A band-filling lower bound for the infinite-U Hubbard model on the square lattice at n = 5/8

Spin-½ electrons move on an infinite two-dimensional lattice, and the operators c are projected so that no site is doubly occupied. The bond vectors, in the lattice basis, are (1,0), (0,1). Each site has four bonds.

  H = −Σ_bonds t T_ij,

with T_ij = Σ_σ (c†_iσ c_jσ + h.c.) and n_i = n_i↑ + n_i↓. Here t = 1. There are n = 5/8 electrons per site, and e is the ground-state energy per site. How well does Pauli's principle for the projected operators bound e?

Bounds are rounded outwards (lower ones down, upper ones up), and a tiny safety margin can shift even round values. Gaps and percentages come from the printed numbers.

All sites are equivalent, so a ground state averaged over lattice symmetries and spin rotations has ⟨n_iσ⟩ = 5/16. The projected operators obey {c_iσ, c†_jσ} = δ_ij (1 − n_i,−σ), so a level ε of the hopping matrix holds at most 11/16 of an electron of each spin. For any μ,
  e ≥ 0.625μ + 2 avg f(ε), with f = min(0, τ) and τ = (11/16)(ε − μ),
where avg is the mean over the levels.

The band is ε = −2 cos k₁ − 2 cos k₂. Let w sum the products of t over the walks of j steps from the origin to each site. By j:
    1: 1 on (−1,0), (0,−1), (0,1), (1,0). Σw² = 4.
    2: 4 on (0,0); 2 on (−1,−1), (−1,1), (1,−1), (1,1); 1 on (−2,0), (0,−2), (0,2), (2,0). Σw² = 36.
    3: 9 on (−1,0), (0,−1), (0,1), (1,0); 3 on (−2,−1), (−2,1), (−1,−2), (−1,2), (1,−2), (1,2), (2,−1), (2,1); 1 on (−3,0), (0,−3), (0,3), (3,0). Σw² = 400.
    4: 36 on (0,0); 24 on 4 sites; 16 on 4 sites; 6 on 4 sites; 4 on 8 sites; 1 on 4 sites. Σw² = 4900.
    5: 100 on 4 sites; 50 on 8 sites; 25 on 4 sites; 10 on 8 sites; 5 on 8 sites; 1 on 4 sites. Σw² = 63504.
    6: 400 on (0,0); 300 on 4 sites; 225 on 4 sites; 120 on 4 sites; 90 on 8 sites; 36 on 4 sites; 20 on 4 sites; 15 on 8 sites; 6 on 8 sites; 1 on 4 sites. Σw² = 853776.
The moment M_j = avg ε^j is (−1)^j w at the start, and M_2j = Σw². So M_2 = 4, M_4 = 36, M_6 = 400 and M_8 = 4900, and odd ones vanish.

A site's |t| add up to 4, so x = ε/4 lies in [−1, 1], and any polynomial p(x) ≤ f there gives a bound. It suffices that p ≤ 0 and p ≤ τ, which exact root isolation confirms. The mean of x^j is M_j/4^j.
  μ = −0.2: τ = 0.6875ε + 0.1375, p = −1.367x² + 1.238x − 0.281, and −0.125 + 2(−0.281 − 1.367 × 0.25) gives e ≥ −1.3705.
  μ = −0.2: τ = 0.6875ε + 0.1375, p = 0.928x⁴ + 0.129x³ − 2.053x² + 1.178x − 0.183, and −0.125 + 2(−0.183 − 2.053 × 0.25 + 0.928 × 0.140625) gives e ≥ −1.2565.
  μ = −0.2: τ = 0.6875ε + 0.1375, p = −1.857x⁶ − 0.393x⁵ + 3.43x⁴ + 0.559x³ − 2.872x² + 1.095x − 0.117, and −0.125 + 2(−0.117 − 2.872 × 0.25 + 3.43 × 0.140625 − 1.857 × 25/256) gives e ≥ −1.1931.
For the last, with each entry rounded from its exact value:
ε | τ | f | p
−4 | −2.613 | −2.613 | −2.677
−3 | −1.925 | −1.925 | −1.942
−2 | −1.238 | −1.238 | −1.255
−1 | −0.550 | −0.550 | −0.566
0 | 0.138 | 0 | −0.117
1 | 0.825 | 0 | −0.001
2 | 1.513 | 0 | −0.045
3 | 2.200 | 0 | −0.014
4 | 2.888 | 0 | −0.155

Upper bounds come from trial states. Uncorrelated sites, filled at random, have energy 0. A Fermi sea with one fixed spin direction on each site (a net spin of 0.31 per site) gives e ≤ −0.7790. Separate strips holding 7/8 of the bonds, in matrix-product states of bond dimension 120, give e ≤ −0.7639. A gap is the distance from a lower bound to −0.7790, relative to the energy 0.7790 gained over the uncorrelated sites.

Higher degrees use longer walks:
highest degree allowed | μ | lower bound | gap | seconds
2 | −0.2 | −1.3705 | 76% | <0.1
4 | −0.2 | −1.2565 | 61% | <0.1
6 | −0.2 | −1.1931 | 53% | <0.1
8 | −0.18 | −1.1673 | 50% | <0.1
12 | −0.18 | −1.1417 | 47% | 0.2
16 | −0.18 | −1.1303 | 45% | 0.2
24 | −0.17 | −1.1205 | 44% | 0.3

Without the projection, the degree-24 bound on the free band is −1.4726, a gap of 89%. The table's last row closes 51% of that.

Anderson's bound instead spreads one cell of H − μN over equivalent terms of an operator h on the sites 01 02 10 11 12 21, numbered from 1, and takes its lowest level over all particle numbers. Sites are named by position, so 10 is the site at (1,0). The best weights, at μ = 1.03, round to
  h = −0.14(T_12 + T_25)/2 − 0.98(T_14 + T_45)/2 − 0.88(T_34 + T_46)/2 − 0.26(n_1 + n_5)/2 − 0.04 n_2 − 0.12(n_3 + n_6)/2 − 0.61 n_4.
With 0, 1, 2, … electrons the lowest levels are about 0.00, −1.32, −1.64, −1.707, −1.708, −1.65, −1.03. The proved minimum gives e ≥ −1.7081 + 1.03 × 0.625 ≥ −1.0644. A separate certificate, not shown, has less rounded coefficients, and its own minimum over all particle numbers gives −1.0641.
Below, n varies, and new upper bounds are from mean-field states.
n | no projection | degree 24 | cluster | upper bound
1/8 | −0.4547 | −0.4517 | −0.5001 | −0.4080
1/4 | −0.8205 | −0.7964 | −0.8889 | −0.6563
1/2 | −1.3207 | −1.1331 | −1.1545 | −0.8105
5/8 | −1.4726 | −1.1205 | −1.0641 | −0.7790
3/4 | −1.5699 | −0.9970 | −0.8562 | −0.6563
7/8 | −1.6222 | −0.6941 | −0.5001 | −0.4080
The cluster beats the degree-24 bound at n = 5/8, 3/4 and 7/8.

Result: −1.0641 ≤ e ≤ −0.7790, a gap of 37%. The lower bound comes from the separate certificate for the cluster.